The transverse-field Ising model on an 8-site fragment of the honeycomb lattice, at Γ = 2

With Pauli matrices on 8 sites, H = C − Γ Σ Xᵢ and C = Σ J ZᵢZⱼ over 7 bonds:
J = 1 on 1–2, 2–4, 3–5, 4–5, 4–7, 5–8, 6–7
Bound the lowest energy E₀.

Bounds are rounded outwards (lower ones down, upper ones up), and the values g(b) are rounded down before they are summed. Errors come from the printed bounds.

C is least, −7, in 2 configurations, such as {2,5,7} down. So −7 − 8×2 = −23 ≤ E₀ ≤ −16, the energy with every X = 1. Give each site half of its bonds' energy, of size at most ½Σ|J|. Xᵢ anticommutes with that, so E₀ ≥ −4×√(2² + 0.5²) − 2×√(2² + 1²) − 2×√(2² + 1.5²) ≥ −17.719.

No off-diagonal element is positive, so E₀ ≥ min Hψ/ψ over configurations, for any ψ > 0 (Barta). Take ψ = r^(C/2) with r = 0.789. If flipping site i raises C by 2bᵢ, then Hψ/ψ = Σ g(bᵢ) with g(b) = −b/2 − 2×0.789ᵇ, which is at least −2.483 at b = 3, −2.246 at 2, −2.078 at 1, −2 at 0, −2.035 at −1, −2.213 at −2, −2.572 at −3. The worst configuration at each value of C:
C | configurations | down spins of the worst | Hψ/ψ
−7 | 2 | {2,5,7} | 2g(3) + 2g(2) + 4g(1) ≥ −17.77
−5 | 14 | {1,2,5,7} | 2g(3) + g(2) + 3g(1) + g(0) + g(−1) ≥ −17.481
−3 | 42 | {2,5} | g(3) + g(2) + 4g(1) + g(−1) + g(−2) ≥ −17.289
−1 | 70 | {2,7} | 2g(2) + 3g(1) + 2g(−1) + g(−3) ≥ −17.368
1 | 70 | {5} | g(3) + 2g(1) + 3g(−1) + 2g(−2) ≥ −17.17
3 | 42 | {1,6} | 2g(1) + 2g(0) + 2g(−1) + 2g(−3) ≥ −17.37
5 | 14 | {1} | g(1) + g(0) + 3g(−1) + g(−2) + 2g(−3) ≥ −17.54
7 | 2 | {} | 4g(−1) + 2g(−2) + 2g(−3) ≥ −17.71
So Barta's bound is E₀ ≥ −17.77.

The eigenvector certifies −16.89382 ≤ E₀ ≤ −16.89381. It has mean X ≈ 0.94, and weight ≈ 0.047 on the 2 minima of C. Optimized Barta and Rayleigh bounds, with sizes counted after symmetry, and errors from that upper end relative to the 0.89381 that it gains below −16:
  log ψ ∝ C (1 parameter): −17.752 (96.0%) and −16.876 (2.0%)
  a weight per bond (4 parameters): −17.653 (85%) and −16.877 (1.9%)
  + ZᵢZⱼ at distance 2 (9 parameters): −17.057 (18%) and −16.8926 (0.14%)
  + all ZᵢZⱼ (14 parameters): −16.960 (7.4%) and −16.89363 (0.020%)
  + any function of each bᵢ (16 parameters): −16.920 (2.9%) and −16.89376 (<0.01%)
Minimizing ⟨H⟩ subject only to ⟨O†O⟩ ≥ 0 needs no enumeration. It gives −16.930 (4.0%; 47 moments) with O spanned by 1 and single Paulis, −16.930 (4.0%; 69 moments) with bond ZZ too and −16.89434 (0.059%; 240 moments) with all bond strings.

The two simple lower bounds at other fields, each retuned:
Γ | anticommutation ≥ | r | Barta ≥ | E₀ ≤
0.25 | −7.34 | 0.39 | −7.50 | −7.17
1 | −10.91 | 0.653 | −11.03 | −9.90
3 | −25.20 | 0.85 | −25.22 | −24.58
10 | −80.38 | 0.9513 | −80.38 | −80.17